Ground-state bootstrap of two planar rotors with dipole-like coupling

The angles φⱼ have period 2π, and nⱼ = −i ∂/∂φⱼ has no cut-off. H = n₁² + 0.5n₂² + V, with
  V = 2 cos 2φ₁ − 4.5 cos(φ₁ + φ₂) − 1.5 cos(φ₁ − φ₂) − 4 cos 2φ₂.
Bound the ground energy E₀ on both sides.

Bounds are rounded outwards (lower ones down, upper ones up). Gaps and growth factors come from the printed numbers.

The ground state is invariant under (φ₁, φ₂) → (−φ₁, −φ₂) and (φ₁, φ₂) → (φ₁ + π, φ₂ + π). For an angle θ, write i[H, θ] = 2κm with [θ, m] = i, and V′ = i[m, V]. The stationarity of m sin tθ is the recursion 2κt⟨m cos tθ m⟩ = ⟨V′ sin tθ⟩ − ½κt³⟨cos tθ⟩. For instance, at t = 1:
  θ = 2φ₁: κ = 4, m = 0.5n₁, V′ = −2 sin 2φ₁ + 2.25 sin(φ₁ + φ₂) + 0.75 sin(φ₁ − φ₂)
    ⟨m cos θ m⟩ = (−8 − 16⟨cos 2φ₁⟩ + 3⟨cos(φ₁ + φ₂)⟩ + 9⟨cos(φ₁ − φ₂)⟩ + 8⟨cos 4φ₁⟩ − 9⟨cos(3φ₁ + φ₂)⟩ − 3⟨cos(3φ₁ − φ₂)⟩)/64
  θ = φ₁ + φ₂: κ = 1.5, m = (2n₁ + n₂)/3, V′ = (−16 sin 2φ₁ + 27 sin(φ₁ + φ₂) + 3 sin(φ₁ − φ₂) + 16 sin 2φ₂)/6
    ⟨m cos θ m⟩ = (27 − 3⟨cos 2φ₁⟩ − 9⟨cos(φ₁ + φ₂)⟩ + 3⟨cos 2φ₂⟩ + 16⟨cos(3φ₁ + φ₂)⟩ − 27⟨cos(2φ₁ + 2φ₂)⟩ − 16⟨cos(φ₁ + 3φ₂)⟩)/36
  θ = φ₁ − φ₂: κ = 1.5, m = (2n₁ − n₂)/3, V′ = (−16 sin 2φ₁ + 9 sin(φ₁ + φ₂) + 9 sin(φ₁ − φ₂) − 16 sin 2φ₂)/6
    ⟨m cos θ m⟩ = (9 − 9⟨cos 2φ₁⟩ − 9⟨cos(φ₁ − φ₂)⟩ + 9⟨cos 2φ₂⟩ + 16⟨cos(3φ₁ − φ₂)⟩ − 9⟨cos(2φ₁ − 2φ₂)⟩ − 16⟨cos(φ₁ − 3φ₂)⟩)/36

For a real periodic F, H is the local energy ε = (H exp F)/exp F plus a positive form in the operators ∂ⱼ − ∂ⱼF. Take
  F = −0.2 cos 2φ₁ + 0.9 cos(φ₁ + φ₂) + 0.4 cos(φ₁ − φ₂) + 0.8 cos 2φ₂
  ∂₁F = 0.4 sin 2φ₁ − 0.9 sin(φ₁ + φ₂) − 0.4 sin(φ₁ − φ₂)
  ∂₂F = −0.9 sin(φ₁ + φ₂) + 0.4 sin(φ₁ − φ₂) − 1.6 sin 2φ₂
  ε = −1.4475 + 1.38 cos 2φ₁ − 3.31 cos(φ₁ + φ₂) − 1.26 cos(φ₁ − φ₂) − 2.58 cos 2φ₂ + 0.08 cos 4φ₁ − 0.36 cos(3φ₁ + φ₂) − 0.16 cos(3φ₁ − φ₂) + 0.6075 cos(2φ₁ + 2φ₂) + 0.12 cos(2φ₁ − 2φ₂) + 0.72 cos(φ₁ + 3φ₂) + 0.32 cos(φ₁ − 3φ₂) + 0.64 cos 4φ₂
A sum of squares proves ε ≥ −5.77, so E₀ ≥ −5.77. With more harmonics,
  F = −0.27 cos 2φ₁ + 1.07 cos(φ₁ + φ₂) + 0.38 cos(φ₁ − φ₂) + 0.96 cos 2φ₂ − 0.06 cos(φ₁ + 3φ₂) − 0.03 cos 4φ₂
  ε = −2.047875 + 1.1233 cos 2φ₁ − 2.8818 cos(φ₁ + φ₂) − 1.3902 cos(φ₁ − φ₂) − 2.0076 cos 2φ₂ + 0.1458 cos 4φ₁ − 0.5778 cos(3φ₁ + φ₂) − 0.2052 cos(3φ₁ − φ₂) + 0.870075 cos(2φ₁ + 2φ₂) + 0.1083 cos(2φ₁ − 2φ₂) + 0.72 cos(φ₁ + 3φ₂) + 0.3966 cos(φ₁ − 3φ₂) + 0.6702 cos 4φ₂ + 0.0324 cos(3φ₁ + 3φ₂) − 0.1605 cos(2φ₁ + 4φ₂) − 0.237 cos(φ₁ + 5φ₂) − 0.0228 cos(φ₁ − 5φ₂) − 0.1152 cos 6φ₂ + 0.0099 cos(2φ₁ + 6φ₂) + 0.0108 cos(φ₁ + 7φ₂) + 0.0036 cos 8φ₂
Now ε ≥ −5.62, so E₀ ≥ −5.62.

At level L, an operator O combines products of up to L of V's exponentials, and of up to L − 1 with one nⱼ. Every state has ⟨O†O⟩ ≥ 0, and the ground state is stationary and has ⟨O†[H, O]⟩ ≥ 0 too. The least and greatest ⟨H⟩ that they allow bound E₀, by exactly checked semidefinite duals. The gap is from the lower bound to the best trial energy, relative to the zero-point energy, E₀ − min V ≈ 2.98.

L | operators | lower, from ⟨O†O⟩ alone | lower | upper | gap | seconds
1 | 11 | −5.66 | −5.60 | none | 0.076 | 0.05
2 | 43 | −5.394 | −5.3787 | −4.69 | 0.0016 | 0.5
3 | 99 | −5.3774 | −5.373922 | −5.326 | 2.8×10⁻⁵ | 13

Trial states give E₀ ≤ −5.303 (a product state) and E₀ ≤ −5.373839 (all |nⱼ| ≤ 15). With constraints left out at level 2:

restriction | lower | distance from the best trial energy grows by
no exponential multiplies an nⱼ | −5.428 | ×11
only multiples of one term's angle | −5.3803 | ×1.3
no product of two exponentials | −5.403 | ×6.0
no new operator uses φ₁ + φ₂ | −5.3817 | ×1.6
no new operator uses φ₁ − φ₂ | −5.3806 | ×1.4

The constraints bound other means too. The last two columns are uncertified.

mean of | certified at level 2, with ⟨H⟩ ≤ the trial energy | an optimum of ⟨O†O⟩ ≥ 0 at level 1 | product state
cos(φ₁ − φ₂) | [0.6358, 0.6438] | 0.63 | 0.70
cos(φ₁ + φ₂) | [0.7307, 0.7339] | 0.73 | 0.70
cos 2φ₁ | [0.2481, 0.2539] | 0.25 | 0.28
cos 2φ₂ | [0.7655, 0.7723] | 0.77 | 0.78
n₁² | [0.451, 0.464] | 0.39 | 0.45
n₁n₂ | [0.197, 0.214] | 0.19 | 0 within 10⁻⁴
n₂² | [1.973, 2.025] | 1.58 | 2.04

The mean of 2 cos 2φ₁ is provably positive, so that term is frustrated. The harmonic approximation min V + ½Σω, with min V ≈ −8.354 and ω ≈ 2.80, 4.60, gives −4.654, which is provably too high.